Weighted clusters for the spin-1/2 Heisenberg model in a field on the J₁–J₂–J₃ simple cubic lattice, J = (1, 0.5, 1), h = 3

Spins 1/2 sit on the infinite J₁–J₂–J₃ simple cubic lattice. Its 3D cell has one site (A), and A(1,0,0) is A shifted by (1,0,0) cells. Each cell's 13 bonds form three symmetry classes:
class 1, J₁ = 1: A–A(1,0,0), A–A(0,1,0), A–A(0,0,1) (first neighbours, making a connected net)
class 2, J₂ = 0.5: A–A(1,1,0), A–A(1,−1,0), A–A(1,0,1), A–A(1,0,−1), A–A(0,1,1), A–A(0,1,−1) (second neighbours, making separate nets)
class 3, J₃ = 1: A–A(1,1,1), A–A(1,1,−1), A–A(1,−1,1), A–A(1,−1,−1) (third neighbours, making separate nets)
H = Σ J Sᵢ·Sⱼ − h Σ Sᶻᵢ counts each bond once, with h = 3 and ħ = 1. Bound the ground-state energy per site, e.

Bounds are rounded outwards (lower ones down, upper ones up), and a tiny safety margin can shift even round values. Unless stated otherwise, gaps and percentages come from the printed numbers.

Let c₁, c₂, c₃ be the means of ⟨S·S⟩ over each class and m that of ⟨Sᶻ⟩ over the sites. Then e = 3c₁ + 3c₂ + 4c₃ − 3m. Let each bond take the field 0.15 |J| from each end. One bond splits by its total Sᶻ, with levels −0.75, 0.25, 0.1, 0.4 in classes 1 and 3; −0.375, 0.125, 0.05, 0.2 in class 2. Term by term, e ≥ −7 × 0.75 − 6 × 0.375 = −7.5000.

Any state bounds e from above. These repeat a unit along the given cell vectors, perhaps with commuting or disjoint gates on top, so that interval arithmetic can evaluate them on the infinite lattice.
optimized unit | repeated by | e ≤
two unentangled spins | (1,1,0) (1,0,1) (0,1,1) | −1.1607
two spins with 26 commuting gates exp(−iθSᶻSᶻ), one a bond, in local axes | (1,1,0) (1,0,1) (0,1,1) | −1.3192
one 16-site cluster | (2,−2,0) (1,1,2) (1,1,−2) | −1.2316
one 16-site cluster joined by four 4-site gates | (2,−2,0) (1,1,2) (1,1,−2) | −1.2578

For Anderson's cluster bound, spread one cell's total couplings, 3 for c₁, 3 for c₂, 4 for c₃ and −3 for m, over the matching terms in a cluster, to make an operator W. Averaged over its symmetry copies, ⟨W⟩ = e in the ground state, so e ≥ λ for its lowest eigenvalue λ. The weights can be tuned, and other terms added with weights that cancel over equivalent places, since neither changes that average. These are six of 50 clusters tried with tuned weights, each the best trade-off of bound and simplicity in its size range, except III, picked as a weaker contrast:
I, a triangle with two of its 48 neighbours: A, A(0,0,−1), A(1,1,0), A(1,1,−1), A(0,0,1)
II, a tetrahedron with three of its 50 neighbours: A, A(1,0,0), A(0,−1,0), A(0,0,−1), A(1,1,−1), A(1,−1,1), A(−1,−1,−1)
III, an 8-site simplex: A, A(1,0,0), A(0,−1,0), A(0,0,−1), A(1,−1,0), A(1,0,−1), A(0,−1,−1), A(1,−1,−1)
IV, a 5-site simplex with four of its 56 neighbours: A, A(1,0,0), A(0,−1,0), A(0,0,−1), A(1,−1,−1), A(−1,1,1), A(1,1,−1), A(1,−1,1), A(−1,−1,−1)
V, a 7-site simplex with five of its 56 neighbours: A, A(1,0,0), A(0,−1,0), A(0,0,−1), A(1,−1,0), A(1,0,−1), A(0,−1,−1), A(1,−1,−1), A(−1,1,1), A(1,1,−1), A(1,−1,1), A(−1,−1,−1)
VI, a 5-site simplex with eight of its 56 neighbours: A, A(1,0,0), A(0,−1,0), A(0,0,−1), A(1,−1,−1), A(−1,1,1), A(2,−2,−2), A(1,−1,0), A(1,0,−1), A(0,−1,−1), A(1,1,−1), A(1,−1,1), A(−1,−1,−1)

The table has certified lower bounds on e, with the number of free weights in brackets. The gap is from a row's best bound to the best trial state's energy, relative to that energy's magnitude, 1.3192.
cluster | sites | bonds by class | equal weights | tuned weights | added pair terms | added three-site terms | gap | seconds
I | 5 | 3+2+3 | −2.7859 | −2.3752 (9) | −2.3689 (19) | −2.3337 (41) | 77% | 0.3
II | 7 | 3+9+3 | −2.6719 | −2.1158 (3) | −2.1145 (5) | −2.1134 (9) | 60% | 0.6
III | 8 | 12+12+4 | −3.0001 | none free | none free | none free | 127% | 0.6
IV | 9 | 3+12+5 | −2.6116 | −1.8583 (8) | −1.8529 (20) | −1.8434 (50) | 40% | 3
V | 12 | 15+18+8 | −2.5466 | −1.6587 (15) | −1.6531 (39) | −1.6438 (132) | 25% | 56
VI | 13 | 15+18+9 | −2.4445 | −1.6566 (17) | −1.6438 (49) | not run | 25% | 26
On V, tuned weights close 72% of the gap from −2.5466, added pair terms 0.46% and added three-site terms 0.76%. The 7 sites of II beat the 8 of III by 0.8867.

Number the sites of IV from 1 to 9. Each row's terms share its weight evenly.
for | terms | equal weight | mean in a ground state of that W | tuned weight
c₁ | 1–2, 1–3, 1–4 | 3 | −0.336 | 3
c₂ | 2–3, 2–4, 3–4 | 0.75 | 0.250 | 0.719
c₂ | 2–5, 3–5, 4–5 | 0.75 | 0.249 | 0.968
c₂ | 2–7, 2–8, 3–8, 3–9, 4–7, 4–9 | 1.5 | 0.249 | 1.313
c₃ | 1–5 | 0.8 | −0.295 | 1.002
c₃ | 1–6 | 0.8 | −0.299 | 0.574
c₃ | 1–7, 1–8, 1–9 | 2.4 | −0.296 | 2.424
m | 1 | −1/3 | −0.387 | −1.337
m | 2, 3, 4 | −1 | 0.480 | −0.743
m | 5 | −1/3 | 0.490 | −0.26
m | 6 | −1/3 | 0.489 | −0.119
m | 7, 8, 9 | −1 | 0.489 | −0.541
Equal weights let m be −0.387 on site 1 but 0.490 on the equivalent site 5. Tuning gives these two terms the weights −1.3 and −0.26, and both means become 0.087 in a mixture of the tuned W's lowest states. For total Sᶻ = −5/2, −3/2, −1/2, 1/2, 3/2, W's lowest levels are −1.6594, −1.8555, −1.8586, −1.8482, −1.8532, and no other sector goes below the least of them. With these rounded weights, interval Cholesky factorization proves W ≥ −1.8586, so e ≥ −1.8586. The table's −1.8583 comes from a separate certificate, with the weights tuned to seven decimals.

That optimum still tells apart operators that the lattice makes equivalent. Added terms equalize the sets (a) and (b) in turn, each the best of up to four tried, using two of the twelve further free weights.
set | added terms | mean just before its turn | weight
(a) | SˣSˣ + SʸSʸ on 2–6, 3–6, 4–6 | 0.015 | −0.1
(a) | SˣSˣ + SʸSʸ on 2–9, 3–7, 4–8 | 0.044 | 0.1
(b) | Sᶻ₆Sᶻ₇, Sᶻ₆Sᶻ₈, Sᶻ₆Sᶻ₉ | 0.053 | −0.062
(b) | Sᶻ₇Sᶻ₈, Sᶻ₇Sᶻ₉, Sᶻ₈Sᶻ₉ | 0.074 | 0.062
The twelve earlier weights are now 3, 0.728, 0.919, 1.353, 0.993, 0.573, 2.434, −1.342, −0.734, −0.255, −0.133, −0.536. With this rounding, W ≥ −1.8556, so e ≥ −1.8556, a gain of 0.003. With unrounded weights, the two steps bring 72% and 28% of the gain. The table's −1.8529 comes from a separate certificate, with all 20 free weights tuned to seven decimals.

The best lower bound is the table's entry for V with added three-site terms, whose certificate isn't printed. So −1.6438 ≤ e ≤ −1.3192, which is 0.1585 to 0.4831 below the unentangled state's −1.1607.
uncertified mean | optimum of cluster V | best trial state | difference × coefficient in e
c₁ | −0.0098 | −0.2366 | −0.6804
c₂ | −0.0403 | 0.2298 | 0.8103
c₃ | −0.3094 | −0.2523 | 0.2284
m | 0.0852 | 0.0966 | −0.0342
The last column adds up to 0.3241, which differs from cluster V's gap of 0.3246 owing to rounding.

Retuning cluster V, without added terms, at other values of h gives these bounds, beside its uncertified means:
h | e ≥ | c₁ | c₂ | c₃ | m
0 | −1.5231 | −0.02 | −0.06 | −0.33 | 0.00
1 | −1.5392 | −0.01 | −0.06 | −0.32 | 0.03
2 | −1.5847 | −0.01 | −0.05 | −0.32 | 0.06
4 | −1.7653 | 0.01 | −0.04 | −0.29 | 0.12
5 | −1.9007 | 0.01 | −0.02 | −0.28 | 0.15
7 | −2.2588 | 0.04 | 0.004 | −0.23 | 0.21
Used as a trial state at another h, the original ground state has energy e + (−m)(h − 3), which can't be below that row's bound. Since e ≤ −1.3192, h = 7 gives m ≤ (−2.2588 + 1.3192)/(−4) ≤ 0.235 and h = 0 gives m ≥ (−1.5231 + 1.3192)/3 ≥ −0.068.